Diffusion coefficient of a lattice gas whose particles have two internal states

Each site of an infinite chain is empty (0) or holds one particle, in state X or Y. Strings of adjacent sites change at these rates:
X0 ⇌ 0X: 1 both ways
X0 ⇌ 0Y: 2 forward, 2/3 back
0X ⇌ Y0: 2 forward, 2/3 back
In equilibrium the sites are independent, and 0, X, Y have probabilities 3/7, 1/7, 3/7. Particles are conserved, so there is no gap: if nothing else is conserved, hydrodynamics predicts that a wave of small wave number k relaxes at the rate Dk². Bound the Green–Kubo coefficient D.

Bounds are rounded outwards (lower ones down, upper ones up). Percentages come from the printed bounds, and the one after “at least” is rounded down.

The density is 4/7, and the particle number's variance per site is χ = 12/49. By the Varadhan–Spohn formula, Dχ is the infimum of ΣPc(d + δG)². The sum is over the forward moves, of probability P, rate c and particle displacement d, and δG is the change in any weighted count G of local patterns. G = 0 gives Dχ ≤ (3/49) + (3/49)(2) + (3/49)(2) = 15/49, so D ≤ 5/4.

Upper bounds. Let N count a pattern, with * for any site. Scaling one count optimally removes b²/A, where b = ΣPc·d·δG and A = ΣPc·δG². For G = N(XY) − N(YX), the flux Pc splits by (d, δG) as (−1, −1): 108/2401, (−1, 0): 162/2401, (−1, 1): 24/2401, (1, −1): 24/2401, (1, 0): 30/343, (1, 1): 180/2401, (1, 2): 27/2401. The distinct gains from a pattern of up to 3 sites that contains no 0, alone or less its mirror image:
G | b | A | D ≤
N(XY) | 3/49 | 195/2401 | 1.062
N(XXY) | 3/343 | 0.01344 | 1.227
N(XYY) | 9/343 | 0.03848 | 1.177
N(XY) − N(YX) | 6/49 | 444/2401 | 0.9190
N(XXY) − N(YXX) | 6/343 | 0.02734 | 1.205
N(XYY) − N(YYX) | 18/343 | 0.08109 | 1.112
Together, N(XY) − N(YX), N(XXY) − N(YXX) and N(X*Y) − N(Y*X) have A = [[444/2401,66/16807,−144/2401], [66/16807,0.02734,522/16807], [−144/2401,522/16807,576/2401]] and b = (6/49, 6/343, 0). The weights −A⁻¹b = (−0.693, −0.403, −0.121) remove b·A⁻¹b, and give D ≤ 0.8748.

Lower bounds. Take other reversible rates a, of either sign, on the same moves, such that forward minus backward rates in a window equal h(window less its last site) − h(window less its first). Then ΣPa·δG = 0 for every G, and Cauchy–Schwarz gives Dχ ≥ (ΣPad)²/Σ(Pa²/c).
With each rule padded to 2 sites, take a = −2 for X0→0X, 3 for X0→0Y, −3 for 0X→Y0. Then h = [X] + [Y], where brackets test a pattern. So Dχ ≥ (12/49)²/(39/49), and D ≥ 4/13.
With each rule padded to 4 sites, take a = 10 for 0X00→00X0, 2 for 0X0X→00XX, 2 for 0X0Y→00XY, 2 for XX00→X0X0, −6 for XX0X→X0XX, −6 for XX0Y→X0XY, 2 for YX00→Y0X0, −6 for YX0X→Y0XX, −6 for YX0Y→Y0XY, 21 for 0X00→00Y0, 24 for 0X0X→00YX, 24 for 0X0Y→00YY, 6 for XX00→X0Y0, 9 for XX0X→X0YX, 9 for XX0Y→X0YY, 6 for YX00→Y0Y0, 9 for YX0X→Y0YX, 9 for YX0Y→Y0YY, −21 for 00X0→0Y00, −6 for 00XX→0Y0X, −6 for 00XY→0Y0Y, −24 for X0X0→XY00, −9 for X0XX→XY0X, −9 for X0XY→XY0Y, −24 for Y0X0→YY00, −9 for Y0XX→YY0X, −9 for Y0XY→YY0Y. Then h = 31[*X*] − 23[*XX] − 23[*XY] + 7[*Y*] + [*YX] + [*YY] + 5[X*X] + 5[X*Y] − 23[XX*] + 18[XXX] + 18[XXY] + [XY*] − 6[XYX] − 6[XYY] + 5[Y*X] + 5[Y*Y] − 23[YX*] + 18[YXX] + 18[YXY] + [YY*] − 6[YYX] − 6[YYY]. So Dχ ≥ (612/343)²/(17.72), and D ≥ 0.7336.

Optimizing over all patterns, or all such rates, within a window:
sites | independent choices of a | D ≥ | D ≤ | seconds
2 | 1 | 0.3076 | 0.9190 | <0.01
3 | 1 | 0.3076 | 0.8737 | 0.01
4 | 4 | 0.7343 | 0.8618 | 0.1
5 | 8 | 0.7345 | 0.8569 | 0.5
6 | 29 | 0.8045 | – | 0.6

So 0.8045 ≤ D ≤ 0.8569, a width of 6.1% of the upper bound. The uncorrelated estimate G = 0 is too high by at least 45%. With the same rates at other densities (a on 5 sites, G on 4):
density | bound from G = 0 | D ≥ | D ≤
4/31 | 1.250 | 1.138 | 1.174
4/13 | 1.250 | 0.9795 | 1.058
4/5 | 1.250 | 0.5114 | 0.6539
12/13 | 1.250 | 0.3870 | 0.5190